The order of the low levels of Be₃¹⁰⁺ (equilateral triangle, R = 0.4 bohr)

Two electrons move in the continuum around fixed nuclei: Be(1), Be(2) and Be(3) form an equilateral triangle of side R, where R = 0.4. In atomic units Ĥ = h₁ + h₂ + 1/r₁₂, with h = −∇²/2 − 4/r_Be(1) − 4/r_Be(2) − 4/r_Be(3). Energies omit the nuclear repulsion, 3·16/0.4 = 120. The point group is D3h, with Be(1) at (0.23, 0, 0), Be(2) at (−0.12, 0.20, 0) and Be(3) at (−0.12, −0.20, 0). Levels are numbered 1¹A₁′, 2¹A₁′, … in each sector. How much of their order can be proved?

Bounds are rounded outwards (lower ones down, upper ones up). Gaps come from the printed numbers.

The states of h below −3.4 are counted by the eigenvalues above 1 of its Birman–Schwinger kernel. Expanding that in 1950 Sturmians, with a bound on the rest, shows that eigenvalue number 31 is at most 0.94, so there are only 30: 7×a₁′ + 6×e′ + 4×a₂″ + 3×e″ + a₂′. Gaussian orbitals |i⟩ approximate those, and 2×e′ + e″ + 2×a₁′ + a₂″ more allow for correlation. Bounds on their residuals prove h ≥ Σ eᵢ|i⟩⟨i| − 3.4(1 − P), where P projects on all 39. These are the main ones used below, with their radius about the centre of charge and their e:

orbital | √⟨r²⟩ | e
1a₁′ | 0.316 | −31.447
1e′ | 0.469 | −18.301
1a₂″ | 0.589 | −14.127
2a₁′ | 0.838 | −11.474
2e′ | 0.92 | −8.533
1e″ | 0.97 | −7.778
3e′ | 1.1 | −7.749
3a₁′ | 0.98 | −7.707
2a₂″ | 1.3 | −6.823
4a₁′ | 1.6 | −5.873
4e′ | 1.8 | −4.715

Without repulsion a configuration has its bare energy, the sum of its e. A state with an electron outside P is only known to lie above −31.447 − 3.4 = −34.847, a ceiling on every bound from these orbitals. Bazley's projection restores part of the repulsion: by Cauchy–Schwarz, 1/r₁₂ is at least the operator that is (Q r₁₂ Q)⁻¹ on a set Q of configurations and 0 elsewhere, so that replacement lowers every level. Here Q holds all 1521 products, and the true Ĥ in the same space gives upper bounds (25 s). Each gap is relative to the level's distance below the one-electron ion at −31.444.

level | leading configuration (uncertified) | its bare energy | lower | upper | gap
1¹A₁′ | (1a₁′)² over 99% | −31.447 − 31.447 = −62.894 | −59.983 | −59.793 | 0.67%
1³E′ | 1a₁′ 1e′ over 99% | −31.447 − 18.301 = −49.748 | −47.845 | −47.806 | 0.24%
1¹E′ | 1a₁′ 1e′ 99% | −31.447 − 18.301 = −49.748 | −47.083 | −46.867 | 1.4%
1³A₂″ | 1a₁′ 1a₂″ over 99% | −31.447 − 14.127 = −45.574 | −43.858 | −43.825 | 0.27%
1¹A₂″ | 1a₁′ 1a₂″ 99% | −31.447 − 14.127 = −45.574 | −43.530 | −43.417 | 0.94%
1³A₁′ | 1a₁′ 2a₁′ over 99% | −31.447 − 11.474 = −42.921 | −41.591 | −41.572 | 0.19%
2¹A₁′ | 1a₁′ 2a₁′ 98% | −31.447 − 11.474 = −42.921 | −41.395 | −41.312 | 0.84%
2³E′ | 1a₁′ 2e′ 97% | −31.447 − 8.533 = −39.980 | −38.738 | −38.688 | 0.69%
2¹E′ | 1a₁′ 2e′ 97% | −31.447 − 8.533 = −39.980 | −38.695 | −38.620 | 1.0%
3³E′ | 1a₁′ 3e′ 97% | −31.447 − 7.749 = −39.196 | −38.142 | −38.109 | 0.50%
3¹E′ | 1a₁′ 3e′ 98% | −31.447 − 7.749 = −39.196 | −38.071 | −38.006 | 0.99%
1³E″ | 1a₁′ 1e″ 99% | −31.447 − 7.778 = −39.225 | −38.068 | −38.024 | 0.67%
1¹E″ | 1a₁′ 1e″ 98% | −31.447 − 7.778 = −39.225 | −38.052 | −37.997 | 0.84%
2³A₁′ | 1a₁′ 3a₁′ 99% | −31.447 − 7.707 = −39.154 | −38.008 | −37.958 | 0.77%
3¹A₁′ | 1a₁′ 3a₁′ 98% | −31.447 − 7.707 = −39.154 | −37.994 | −37.932 | 0.96%
2³A₂″ | 1a₁′ 2a₂″ 98% | −31.447 − 6.823 = −38.270 | −37.339 | −37.316 | 0.39%
2¹A₂″ | 1a₁′ 2a₂″ 97% | −31.447 − 6.823 = −38.270 | −37.268 | −37.216 | 0.90%
3³A₁′ | 1a₁′ 4a₁′ 98% | −31.447 − 5.873 = −37.320 | −36.555 | −36.535 | 0.39%
4¹A₁′ | 1a₁′ 4a₁′ 97% | −31.447 − 5.873 = −37.320 | −36.499 | −36.454 | 0.90%
4¹E′ | 1a₁′ 4e′ 93% | −31.447 − 4.715 = −36.162 | −35.478 | −35.410 | 1.7%
4³E′ | 1a₁′ 4e′ 97% | −31.447 − 4.715 = −36.162 | −35.472 | −35.399 | 1.8%

The same calculation puts every other level at −35.348 or above, so exactly 6·1 + 5·2 + 5·3 + 5·6 = 61 states lie lower, counting each level's spin and spatial degeneracy. The proved order is 1¹A₁′ < 1³E′ < 1¹E′ < 1³A₂″ < 1¹A₂″ < 1³A₁′ < 2¹A₁′ < {2³E′, 2¹E′} < 3³E′ < {3¹E′, 1³E″, 1¹E″, 2³A₁′, 3¹A₁′} < 2³A₂″ < 2¹A₂″ < 3³A₁′ < 4¹A₁′ < {4¹E′, 4³E′}, with chains of overlapping enclosures in braces. Within braces, 3¹E′ and 1¹E″ lie below 3¹A₁′; 1³E″ lies below 2³A₁′ and 3¹A₁′. Repulsion puts 3³E′ below 1¹E″, although 1a₁′ 3e′ starts 0.029 above 1a₁′ 1e″.

Separate Temple–Lehmann bounds with correlated Gaussians, listed only where they beat Bazley's and at least halve the gap, narrow 1¹A₁′ to [−59.7996893, −59.7996787], 1³E′ to [−47.8078101, −47.8077668], 1¹E′ to [−46.8802682, −46.8801972] and 2³E′ to [−38.713, −38.697]. That sharpens the order to 1¹A₁′ < 1³E′ < 1¹E′ < 1³A₂″ < 1¹A₂″ < 1³A₁′ < 2¹A₁′ < 2³E′ < 2¹E′ < 3³E′ < {3¹E′, 1³E″, 1¹E″, 2³A₁′, 3¹A₁′} < 2³A₂″ < 2¹A₂″ < 3³A₁′ < 4¹A₁′ < {4¹E′, 4³E′}. Within braces, 3¹E′ and 1¹E″ lie below 3¹A₁′; 1³E″ lies below 2³A₁′ and 3¹A₁′.

Where one configuration makes up at least half of both a triplet and a singlet of the same symmetry, the best of these enclosures test Hund's rule. The means are those of the pure configuration in each spin:

configuration | levels | ⟨r₁₂⟩ | ⟨1/r₁₂⟩ | singlet − triplet | lower level
1a₁′ 1e′ | 1³E′, 1¹E′ | 0.589, 0.448 | 1.96, 2.99 | [0.9274986, 0.9276129] | triplet
1a₁′ 1a₂″ | 1³A₂″, 1¹A₂″ | 0.657, 0.578 | 1.78, 2.25 | [0.295, 0.441] | triplet
1a₁′ 2a₁′ | 1³A₁′, 2¹A₁′ | 0.843, 0.825 | 1.37, 1.67 | [0.177, 0.279] | triplet
1a₁′ 2e′ | 2³E′, 2¹E′ | 0.900, 0.894 | 1.33, 1.44 | [0.002, 0.093] | triplet
1a₁′ 3e′ | 3³E′, 3¹E′ | 1.10, 1.09 | 1.10, 1.22 | [0.038, 0.136] | triplet
1a₁′ 1e″ | 1³E″, 1¹E″ | 0.953, 0.950 | 1.23, 1.28 | [−0.028, 0.071] | undecided
1a₁′ 3a₁′ | 2³A₁′, 3¹A₁′ | 0.959, 0.955 | 1.23, 1.27 | [−0.036, 0.076] | undecided
1a₁′ 2a₂″ | 2³A₂″, 2¹A₂″ | 1.27, 1.26 | 0.972, 1.08 | [0.048, 0.123] | triplet
1a₁′ 4a₁′ | 3³A₁′, 4¹A₁′ | 1.56, 1.55 | 0.797, 0.885 | [0.036, 0.101] | triplet
1a₁′ 4e′ | 4³E′, 4¹E′ | 1.73, 1.73 | 0.747, 0.787 | [−0.079, 0.062] | undecided